Seven quantum particles joined as a network of 12 bonds: bounds from springs

Seven distinguishable particles of mass 1 move in the three-dimensional continuum at zero total momentum. They are bonded along 12, 14, 16, 23, 25, 27, 34, 35, 37, 45, 46, 56, and H = Σpᵢ²/2mᵢ + Σ_bonds v(r), with ħ = 1. Bound the ground-state energy E for v = −1/r and v = r.

Bounds are rounded outwards (lower ones down, upper ones up), and the constants in their formulas in the safe direction. Percentages come from the printed numbers.

If the kinetic energy is at least Σap², with each p conjugate to its bond, then E is at least the sum of the lowest levels e(a) of ap² + v. The naive split divides each particle's 1/2m equally among its bonds. Any springs kr²/2 on the bonds give a split that wastes nothing: if their ground state has ⟨r²⟩ = (3/2)D on a bond, then a = kD²/2 and p = Σₗ⟨rₗ·r⟩pₗ/⟨r²⟩ (optimized Hall–Post). In the tables D, a and e are rounded down in turn, and sums count each bond of a row. For k = 1 the normal modes' z = ω² solve z⁶ − 24z⁵ + 233z⁴ − 1166z³ + 3152z² − 4320z + 2303 = 0, and are 1.43, 3.11, 3.59, 4.36, 5.47, 6.04, so Σω = ΣD ≈ 11.74.
bonds | naive a | D | a
12 | 1/6 + 1/8 = 7/24 | 1.021829 | 0.522067
14 | 1/6 + 1/8 = 7/24 | 0.975194 | 0.475501
16 | 1/6 + 1/6 = 1/3 | 1.021465 | 0.521695
23 | 1/8 + 1/8 = 1/4 | 0.910041 | 0.414087
25 | 1/8 + 1/8 = 1/4 | 0.938627 | 0.440510
27 | 1/8 + 1/4 = 3/8 | 1.068100 | 0.570418
34 | 1/8 + 1/8 = 1/4 | 0.953662 | 0.454735
35 | 1/8 + 1/8 = 1/4 | 0.923570 | 0.426490
37 | 1/8 + 1/4 = 3/8 | 1.068505 | 0.570851
45 | 1/8 + 1/8 = 1/4 | 0.911548 | 0.415459
46 | 1/8 + 1/6 = 7/24 | 0.959732 | 0.460542
56 | 1/8 + 1/6 = 7/24 | 0.986811 | 0.486897

For v = −1/r, scaling gives e(a) = −0.25/a. The best springs obey k ∝ 1/D^(3/2), solved by iteration (0.07 s) and rounded.
bond | naive e | e at k = 1 | tuned k | D | a | e
12 | −0.8572 | −0.4789 | 0.74 | 1.1566 | 0.4949 | −0.5052
14 | −0.8572 | −0.5258 | 0.82 | 1.0773 | 0.4758 | −0.5255
16 | −0.7500 | −0.4793 | 0.74 | 1.1565 | 0.4948 | −0.5053
23 | −1.0000 | −0.6038 | 0.94 | 0.9855 | 0.4564 | −0.5478
25 | −1.0000 | −0.5676 | 0.92 | 0.9978 | 0.4579 | −0.5460
27 | −0.6667 | −0.4383 | 0.6 | 1.3252 | 0.5268 | −0.4746
34 | −1.0000 | −0.5498 | 0.91 | 1.0049 | 0.4594 | −0.5442
35 | −1.0000 | −0.5862 | 0.98 | 0.9590 | 0.4506 | −0.5549
37 | −0.6667 | −0.4380 | 0.61 | 1.3166 | 0.5286 | −0.4730
45 | −1.0000 | −0.6018 | 1 | 0.9443 | 0.4458 | −0.5608
46 | −0.8572 | −0.5429 | 0.87 | 1.0384 | 0.4690 | −0.5331
56 | −0.8572 | −0.5135 | 0.83 | 1.0677 | 0.4730 | −0.5286
Summing over bonds gives E ≥ −10.5122 (naive), −6.3259 (k = 1) and −6.2990 (tuned k). Parabolas α + 0.123 kr²/2 that touch v lie above it, so envelope theory gives Σα + (3/2)Σω ≤ −8.3888 + 15.9396 × √0.123, and E ≤ −2.7985. A Gaussian with variances sD has ⟨H⟩ ≤ 3.9849/s − 9.2302/√s, so E ≤ −5.3449 at s = 0.746. Write it as exp(−ρ²/4s). Any function of this hyperradius ρ sees at most −0.88554∇² − 37.501/ρ in 18 dimensions, the operator that reproduces those terms, so E ≤ −5.4951.
Thus −6.2990 ≤ E ≤ −5.4951. Relative to the best upper bound, the three splits fall short by 91%, 15% and 15%, and the envelope misses by 49%. Tuning the springs closes 3% of the gap left at k = 1.

For v = r, scaling gives e(a) ≥ 2.3381 a^(1/3). The best springs obey k ∝ 1/√D, solved by iteration (0.05 s) and rounded.
bond | naive e | e at k = 1 | tuned k | D | a | e
12 | 1.550 | 1.88265 | 0.94 | 1.048072 | 0.516273 | 1.87566
14 | 1.550 | 1.82493 | 0.96 | 0.995366 | 0.475561 | 1.82500
16 | 1.621 | 1.88221 | 0.94 | 1.048255 | 0.516454 | 1.87588
23 | 1.472 | 1.74271 | 1 | 0.923273 | 0.426216 | 1.75956
25 | 1.472 | 1.77902 | 0.98 | 0.950949 | 0.443108 | 1.78251
27 | 1.686 | 1.93907 | 0.91 | 1.111599 | 0.562221 | 1.92973
34 | 1.472 | 1.79797 | 0.98 | 0.964353 | 0.455688 | 1.79922
35 | 1.472 | 1.75994 | 0.99 | 0.931839 | 0.429820 | 1.76451
37 | 1.686 | 1.93956 | 0.91 | 1.111065 | 0.561681 | 1.92912
45 | 1.472 | 1.74463 | 1 | 0.918992 | 0.422273 | 1.75412
46 | 1.550 | 1.80559 | 0.97 | 0.976103 | 0.462096 | 1.80762
56 | 1.550 | 1.83939 | 0.96 | 1.003992 | 0.483839 | 1.83553
Summing over bonds gives E ≥ 18.553 (naive), 21.93767 (k = 1) and 21.93846 (tuned k). Parabolas α + 0.806 kr²/2 that touch v lie above it, so envelope theory gives Σα + (3/2)Σω ≤ 7.749 + 17.252 × √0.806, and E ≤ 23.238. A Gaussian with variances sD has ⟨H⟩ ≤ 4.3130/s + 19.127 √s, so E ≤ 22.002 at s = 0.588. Functions of its hyperradius see at most −0.95845∇² + 4.5713 ρ in 18 dimensions, so E ≤ 21.989.
Thus 21.93846 ≤ E ≤ 21.989. Relative to the best upper bound, the three splits fall short by 16%, 0.23% and 0.23%, and the envelope misses by 5.7%. Tuning the springs closes 2% of the gap left at k = 1.